The order of the low levels of BHe₂⁷⁺ (isosceles triangle with apex angle 120°, R = 0.5 bohr)

Two electrons move in the continuum around fixed nuclei: He(1) and He(2) are each a distance R from B, at an angle of 120°, where R = 0.5. In atomic units Ĥ = h₁ + h₂ + 1/r₁₂, with h = −∇²/2 − 2/r_He(1) − 5/r_B − 2/r_He(2). Energies omit the nuclear repulsion, 2·10/0.5 + 4/0.866 ≈ 44.619. The point group is C2v, with He(1) at (0, 0.43, −0.14), B at (0, 0, 0.11) and He(2) at (0, −0.43, −0.14). Levels are numbered 1¹A₁, 2¹A₁, … in each sector. How much of their order can be proved?

Bounds are rounded outwards (lower ones down, upper ones up). Gaps come from the printed numbers.

The states of h below −3.3 are counted by the eigenvalues above 1 of its Birman–Schwinger kernel. Expanding that in 1518 Sturmians, with a bound on the rest, shows that eigenvalue number 15 is at most 0.903, so there are only 14: 7×a₁ + 3×b₂ + 3×b₁ + a₂. Gaussian orbitals |i⟩ approximate those, and 7×a₁ + 4×b₂ + 3×b₁ + a₂ more allow for correlation. Bounds on their residuals prove h ≥ Σ eᵢ|i⟩⟨i| − 3.3(1 − P), where P projects on all 29. These are the main ones used below, with their radius about the centre of charge, their mean inverse distance from each kind of centre (which shows where they sit) and their e:

orbital | √⟨r²⟩ | ⟨1/r_He(1)⟩ | ⟨1/r_B⟩ | e
1a₁ | 0.342 | 2.08 | 5.04 | −20.550
1b₂ | 0.659 | 2.24 | 1.87 | −10.287
2a₁ | 0.705 | 1.79 | 2.06 | −9.184
1b₁ | 0.766 | 1.38 | 1.71 | −8.084
3a₁ | 0.97 | 1.17 | 1.67 | −7.220
4a₁ | 1.2 | 1.19 | 1.05 | −4.881
2b₂ | 1.2 | 1.05 | 1.03 | −4.648
1a₂ | 1.3 | 0.98 | 0.97 | −4.479
3b₂ | 1.6 | 0.92 | 0.88 | −4.381

Without repulsion a configuration has its bare energy, the sum of its e. A state with an electron outside P is only known to lie above −20.550 − 3.3 = −23.850, a ceiling on every bound from these orbitals. Bazley's projection restores part of the repulsion: by Cauchy–Schwarz, 1/r₁₂ is at least the operator that is (Q r₁₂ Q)⁻¹ on a set Q of configurations and 0 elsewhere, so that replacement lowers every level. Here Q holds all 841 products, and the true Ĥ in the same space gives upper bounds (15 s). Each gap is relative to the level's distance below the one-electron ion at −20.548.

level | leading configuration (uncertified) | its bare energy | lower | upper | gap
1¹A₁ | (1a₁)² 99% | −20.550 − 20.550 = −41.100 | −38.251 | −38.045 | 1.2%
1³B₂ | 1a₁ 1b₂ over 99% | −20.550 − 10.287 = −30.837 | −29.320 | −29.296 | 0.27%
1¹B₂ | 1a₁ 1b₂ 98% | −20.550 − 10.287 = −30.837 | −28.973 | −28.879 | 1.1%
1³A₁ | 1a₁ 2a₁ 99% | −20.550 − 9.184 = −29.734 | −28.288 | −28.266 | 0.29%
2¹A₁ | 1a₁ 2a₁ 97% | −20.550 − 9.184 = −29.734 | −27.932 | −27.828 | 1.4%
1³B₁ | 1a₁ 1b₁ 99% | −20.550 − 8.084 = −28.634 | −27.233 | −27.208 | 0.38%
1¹B₁ | 1a₁ 1b₁ 98% | −20.550 − 8.084 = −28.634 | −27.026 | −26.957 | 1.1%
2³A₁ | 1a₁ 3a₁ 99% | −20.550 − 7.220 = −27.770 | −26.562 | −26.547 | 0.25%
3¹A₁ | 1a₁ 3a₁ 97% | −20.550 − 7.220 = −27.770 | −26.359 | −26.297 | 1.1%
3³A₁ | 1a₁ 4a₁ 98% | −20.550 − 4.881 = −25.431 | −24.468 | −24.427 | 1.1%
4¹A₁ | 1a₁ 4a₁ 99% | −20.550 − 4.881 = −25.431 | −24.444 | −24.392 | 1.4%
2³B₂ | 1a₁ 2b₂ 93% | −20.550 − 4.648 = −25.198 | −24.262 | −24.215 | 1.3%
2¹B₂ | 1a₁ 2b₂ 95% | −20.550 − 4.648 = −25.198 | −24.250 | −24.197 | 1.5%
3³B₂ | 1a₁ 3b₂ 93% | −20.550 − 4.381 = −24.931 | −24.154 | −24.116 | 1.1%
1³A₂ | 1a₁ 1a₂ over 99% | −20.550 − 4.479 = −25.029 | −24.139 | −24.089 | 1.4%
1¹A₂ | 1a₁ 1a₂ over 99% | −20.550 − 4.479 = −25.029 | −24.132 | −24.076 | 1.6%
3¹B₂ | 1a₁ 3b₂ 95% | −20.550 − 4.381 = −24.931 | −24.095 | −24.025 | 2.0%

The same calculation puts every other level at −23.978 or above, so exactly 9·1 + 8·3 = 33 states lie lower, counting each level's spin and spatial degeneracy. The proved order is 1¹A₁ < 1³B₂ < 1¹B₂ < 1³A₁ < 2¹A₁ < 1³B₁ < 1¹B₁ < 2³A₁ < 3¹A₁ < {3³A₁, 4¹A₁} < {2³B₂, 2¹B₂} < {3³B₂, 1³A₂, 1¹A₂, 3¹B₂}, with chains of overlapping enclosures in braces. Within braces, 3³B₂ lies below 3¹B₂.

Separate Temple–Lehmann bounds with correlated Gaussians narrow 1¹A₁ to [−38.05340557, −38.05339636], 1³B₂ to [−29.2993836, −29.2993088], 1¹B₂ to [−28.886764, −28.886652], 2¹A₁ to [−27.8382, −27.8371] and 3¹A₁ to [−26.3051, −26.3033].

Where one configuration makes up at least half of both a triplet and a singlet of the same symmetry, the best of these enclosures test Hund's rule. The means are those of the pure configuration in each spin:

configuration | levels | ⟨r₁₂⟩ | ⟨1/r₁₂⟩ | singlet − triplet | lower level
1a₁ 1b₂ | 1³B₂, 1¹B₂ | 0.745, 0.633 | 1.57, 2.05 | [0.4125448, 0.4127316] | triplet
1a₁ 2a₁ | 1³A₁, 2¹A₁ | 0.780, 0.697 | 1.50, 2.01 | [0.4278, 0.4509] | triplet
1a₁ 1b₁ | 1³B₁, 1¹B₁ | 0.808, 0.733 | 1.47, 1.78 | [0.182, 0.276] | triplet
1a₁ 3a₁ | 2³A₁, 3¹A₁ | 0.937, 0.905 | 1.26, 1.57 | [0.2419, 0.2587] | triplet
1a₁ 4a₁ | 3³A₁, 4¹A₁ | 1.16, 1.16 | 1.03, 1.07 | [−0.017, 0.076] | undecided
1a₁ 2b₂ | 2³B₂, 2¹B₂ | 1.17, 1.17 | 1.01, 1.04 | [−0.035, 0.065] | undecided
1a₁ 3b₂ | 3³B₂, 3¹B₂ | 1.50, 1.50 | 0.814, 0.904 | [0.021, 0.129] | triplet
1a₁ 1a₂ | 1³A₂, 1¹A₂ | 1.23, 1.23 | 0.956, 0.977 | [−0.043, 0.063] | undecided